Temple's bound by hand for the lowest Pᵉ level of charges −3, −1, +6 with masses 5, 1, 45

Particles 1, 2 and 3 have charges −3, −1, +6 and masses 5, 1, 45, and move in continuous space. With ħ = 1,
H = p₁²/10 + p₂²/2 + p₃²/90 − 18/r₁ − 6/r₂ + 3/r₁₂,
where r₁ and r₂ are measured from particle 3 and p₃ = −p₁ − p₂.
The Pᵉ sector has L = 1 and even parity. It has no s orbitals, so its continuum starts at E∞ = −182.25, the 2p energy of the pair (1, 3), whose reduced mass is 4.5. Enclose its lowest level E₁ with a single exponential, relative to the binding energy B = E∞ − E₁.

Bounds are rounded outwards (lower ones down, upper ones up). Gaps and the final percentages come from the printed numbers.

Removing the recoil. Particle 3's kinetic energy and a share of particle 1's attraction form a hydrogenic problem, with no s wave in this sector, so p₃²/90 − 1.8/r₁ ≥ −45 × 1.8²/8. That leaves an atom with a fixed centre:
H ≥ H′ = p₁²/10 + p₂²/2 − 16.2/r₁ − 6/r₂ + 3/r₁₂ − 18.225

The next level. Removing the positive term 3/r₁₂ lowers the first levels to −186.75 (2p2p), −184.25 (2p3p), −183.375 (2p4p) and −182.97 (2p5p). On 2p2p, 2p3p and 2p4p, r₁₂ has the matrix D ≈ [0.83607, −0.29424, −0.12301; −0.29424, 2.0845, −0.62650; −0.12301, −0.62650, 3.8340], and by Cauchy–Schwarz 1/r₁₂ is at least the operator that is D⁻¹ on them and 0 elsewhere (Bazley's projection). Adding 3D⁻¹ to their energies gives [−182.91502, 0.60818, 0.22242; 0.60818, −182.64002, 0.28259; 0.22242, 0.28259, −182.53921], with eigenvalues −183.4011, −182.7545 and −181.9387. 2p5p and the higher states stay put, so, rounding down, E₂ ≥ −182.97. With no level in between, (H − E₁)(H + 182.97) ≥ 0, which is Temple's E₁ ≥ ⟨H⟩ − σ²/(−182.97 − ⟨H⟩) for a state with ⟨H⟩ < −182.97 and variance σ².

An uncorrelated function. Take φ = A exp(−40.5r₁ − 1.2r₂), with wⱼ = xⱼ + iyⱼ, A = w₁z₂ − z₁w₂ and θᵢ the angle at particle i:
Hφ/φ = −182.986 − 266/(75r₂) + 3/r₁₂ − 1.08 cos θ₃.
Here ⟨1/r₂⟩ = 0.6, ⟨1/r₁₂⟩ ≈ 0.599476 and ⟨cos θ₃⟩ = 0, so ⟨H⟩ ≈ −182.986000 − 2.128000 + 1.798428 = −183.315572, which rounds up to −183.3155. Also ⟨1/r₁₂²⟩ ≈ 0.478758, ⟨1/r₂²⟩ = 0.48, ⟨1/(r₂r₁₂)⟩ ≈ 0.478839, ⟨cos² θ₃⟩ = 0.2 and ⟨cos θ₃/r₁₂⟩ ≈ 0.00588411. The covariances of 1/r₂, 1/r₁₂ and cos θ₃ are
[0.120000, 0.119153, 0; 0.119153, 0.119387, 0.00588411; 0, 0.00588411, 0.200000].
Weighted by the coefficients in Hφ/φ, the diagonal gives 1.50946 + 1.07448 + 0.23328 and the cross terms −2.57370, so σ² ≈ 0.2435. Subtracting 0.2435/0.3455 gives −184.021 ≤ E₁ ≤ −183.3155.

A correlated function. Take φ = A exp(−40.5r₁ − 1.2r₂ − 0.1r₁₂):
Hφ/φ = −182.992 − 266/(75r₂) + 3.24/r₁₂ − 0.81 cos θ₁ − 0.12 cos θ₂ − 1.08 cos θ₃.
Here ⟨1/r₂⟩ ≈ 0.649949, ⟨1/r₁₂⟩ ≈ 0.649385, ⟨cos θ₁⟩ ≈ 0.0295993, ⟨cos θ₂⟩ ≈ 0.998975 and ⟨cos θ₃⟩ ≈ 0.00246661, so ⟨H⟩ ≈ −182.99200 − 2.30515 + 2.10401 − 0.02398 − 0.11988 − 0.00266 = −183.33966, which rounds up to −183.3396. The covariances of 1/r₂, 1/r₁₂, cos θ₁, cos θ₂ and cos θ₃ are
[0.140768, 0.139678, 0.00689768, −6.41260e-4, −1.58336e-6; 0.139678, 0.140057, −1.89071e-5, −6.38116e-4, 0.00689768; 0.00689768, −1.89071e-5, 0.199886, −3.15119e-5, −0.199585; −6.41260e-4, −6.38116e-4, −3.15119e-5, 8.91767e-6, −3.16672e-5; −1.58336e-6, 0.00689768, −0.199585, −3.16672e-5, 0.200012].
Weighted by the coefficients in Hφ/φ, the diagonal gives 1.77070 + 1.47026 + 0.13115 + 0.0000001 + 0.23329 and the cross terms −3.56795, so σ² ≈ 0.03745. Subtracting 0.03745/0.3696 gives −183.4410 ≤ E₁ ≤ −183.3396.

For scale, a separate calculation with 111 Hylleraas terms gives −183.3554000 ≤ E₁ ≤ −183.3553970, whose upper end gives B ≈ 1.11. These are several choices of exp(−αr₁ − βr₂ + γr₁₂), some tuned on a coarse grid:
choice | α, β, γ | E₁ ≤ | σ² | E₁ ≥ | gap/B
hydrogenic | 40.5, 2.9347…, 0 | −182.2725 | 7.13 | none, as ⟨H⟩ > −182.97 | –
tuned for ⟨H⟩ at γ = 0 | 40.5, 1.4, 0 | −183.3507 | 0.279 | −184.084 | 0.66
tuned for Temple at γ = 0 | 40.5, 1.2, 0 | −183.3155 | 0.2435 | −184.021 | 0.64
tuned for ⟨H⟩ | 40.5, 1.4, −0.1 | −183.35486 | 0.04085 | −183.4611 | 0.096
tuned for Temple | 40.5, 1.2, −0.1 | −183.3396 | 0.03745 | −183.4410 | 0.091
exact cusps | 40.5, 2.9347…, 1.25 | −183.1136 | 32.4 | −409 | 200

One more term, ψ = (1 + t f) A exp(−40.5r₁ − 1.2r₂ − 0.1r₁₂), with t chosen for the lower bound:
f | t | E₁ ≤ | σ² | E₁ ≥ | gap/B
r₁₂ | −0.021 | −183.3433 | 0.0300 | −183.4237 | 0.072
r₁₂² | −0.0053 | −183.3430 | 0.0293 | −183.4216 | 0.071
r₁r₂ cos θ₃ | 0.0097 | −183.3397 | 0.0306 | −183.4225 | 0.075
r₂ | −0.047 | −183.3474 | 0.034044 | −183.4377 | 0.081
(r₁₂ − r₂) | −0.017 | −183.33968 | 0.0328 | −183.4285 | 0.080
The table leaves out f = (r₁ − r₂)², r₁r₂, r₁ and r₂², each of which removes under 3% of the lower bound's error. For f = r₁₂², in Lehmann's form, E₁ ≥ −182.97 + ‖(H + 182.97)ψ‖²/⟨ψ|H + 182.97|ψ⟩ ≈ −182.97 − (0.174102 + 3.89012t + 256.652t²)/(0.369660 + 2.58688t − 1.39349t²), which at t = −0.0053 is at least −183.4216.

Measured from −183.3553970, that function's upper bound is 1.1% of B higher and its lower bound 6.0% lower, against 310% without repulsion. Bazley's small matrix itself gives E₁ ≥ −183.402, which is 4.2% lower, and so beats every Temple bound from these one- and two-term functions.